Lowest level of an octomino with repulsive walls

A B ·
C D E
F G H

In the union of these 8 unit squares, a particle has the energy ∫|∇ψ|² + ∮αψ², so that ∂ψ/∂n + αψ = 0 on the boundary. Here α = 1 on every wall. Bound the lowest eigenvalue λ, in the continuum. Also bound s = ∫ψ² over the walls with α = 1, for the normalized ground state.

Bounds are rounded outwards (lower ones down, upper ones up). Gaps and the bounds on s come from the printed numbers.

A constant ψ gives λ ≤ (1×12)/8 = 3/2. Along a straight run of squares, the energy per unit probability is at least the lowest level of an interval with the same length and end coefficients.

direction | runs | length | α at the ends | level ≥
along x | AB | 2 | 1, 1 | 0.7401
along x | CDE, FGH | 3 | 1, 1 | 0.4340
along y | ACF, BDG | 3 | 1, 1 | 0.4340
along y | EH | 2 | 1, 1 | 0.7401

No square's two runs are cheaper than C's, so slicing gives λ ≥ 0.868.

From above, try a piecewise bilinear ψ with these corner values:

 6  9  6  ·
10 16 12  6
10 17 16  9
 6 10 10  6

Summed over A to H, ∫|∇ψ|² = (312 + 328 + 256 + 84 + 328 + 372 + 256 + 312)/6 = 1124/3 and ∫ψ² = (3936 + 4324 + 6448 + 8412 + 4324 + 4344 + 6448 + 3936)/36 = 10543/9. The integral of ψ² is 2572/3 where α = 1. So λ ≤ 11088/10543 ≤ 1.052.

Hersch's method gives each shared edge its own number p, and adds p∫ψ² over that edge to the energy on one side and −p∫ψ² on the other, which changes nothing in total. Each square then separates into intervals with these Robin coefficients at their ends (α at walls), and λ is at least the lowest square's level. The table gives each interval's two coefficients and its ground state, with rounded constants and coordinates measured within the square, and adds up the exact levels, each rounded down.

square | x ends: ground state | y ends: ground state | level ≥
A | (1, −0.083): cos(0.795x − 0.90) | (−0.271, 1): sin(0.606(1−y) + 0.54) | 0.6321 + 0.3666 = 0.9987
B | (0.083, 1): cos(0.918x − 0.090) | (−0.407, 1): sin(0.394(1−y) + 0.38) | 0.8430 + 0.1550 = 0.9980
C | (1, −0.132): cos(0.752x − 0.93) | (0.18, 0.271): cos(0.658y − 0.27) | 0.5657 + 0.4327 = 0.9984
D | (0.132, 0.407): cos(0.707x − 0.18) | (0.132, 0.407): cos(0.707y − 0.18) | 0.4997 + 0.4997 = 0.9994
E | (−0.407, 1): sin(0.394(1−x) + 0.38) | (0.083, 1): cos(0.918y − 0.090) | 0.1550 + 0.8430 = 0.9980
F | (1, −0.18): cos(0.706x − 0.96) | (1, −0.18): cos(0.706y − 0.96) | 0.4988 + 0.4988 = 0.9976
G | (0.18, 0.271): cos(0.658x − 0.27) | (1, −0.132): cos(0.752y − 0.93) | 0.4327 + 0.5657 = 0.9984
H | (−0.271, 1): sin(0.606(1−x) + 0.54) | (1, −0.083): cos(0.795y − 0.90) | 0.3666 + 0.6321 = 0.9987

Hence λ ≥ 0.9976, set by F. Subdividing tightens this. Each row below uses the optimal p on its grid for the lower bound, and Rayleigh–Ritz with piecewise biquadratic functions for the upper one. Graded parts grow as 1:3:5:… from both ends.

parts per side | numbers p | functions | lower | upper | gap/upper | time
1 | 10 | 45 | 0.9986 | 1.0015 | 0.29% | 7 ms
2 equal | 52 | 153 | 1.00036 | 1.00124 | 0.088% | 10 ms
4 graded | 232 | 561 | 1.00091 | 1.00121 | 0.030% | 30 ms
8 graded | 976 | 2145 | 1.001121 | 1.001198 | 0.0077% | 80 ms
16 graded | 4000 | 8385 | 1.001178 | 1.001198 | 0.0020% | 0.4 s

If α = 1 is changed to β, the old ground state shows that the new level is at most 1.001198 + (β − 1)s.

β | lower | upper | hence
0.5 | 0.60347 | 0.60349 | s ≤ 0.796
0.9 | 0.93330 | 0.93334 | s ≤ 0.679
1.1 | 1.0642 | 1.0644 | s ≥ 0.630
1.5 | 1.2777 | 1.2779 | s ≥ 0.553

The best biquadratic trial state has s = 0.654, with 27.5% along the left of ACF, 27.5% along the bottom of FGH, 13.5% along the top of AB, 13.5% along the right of EH and 18.0% along the other two.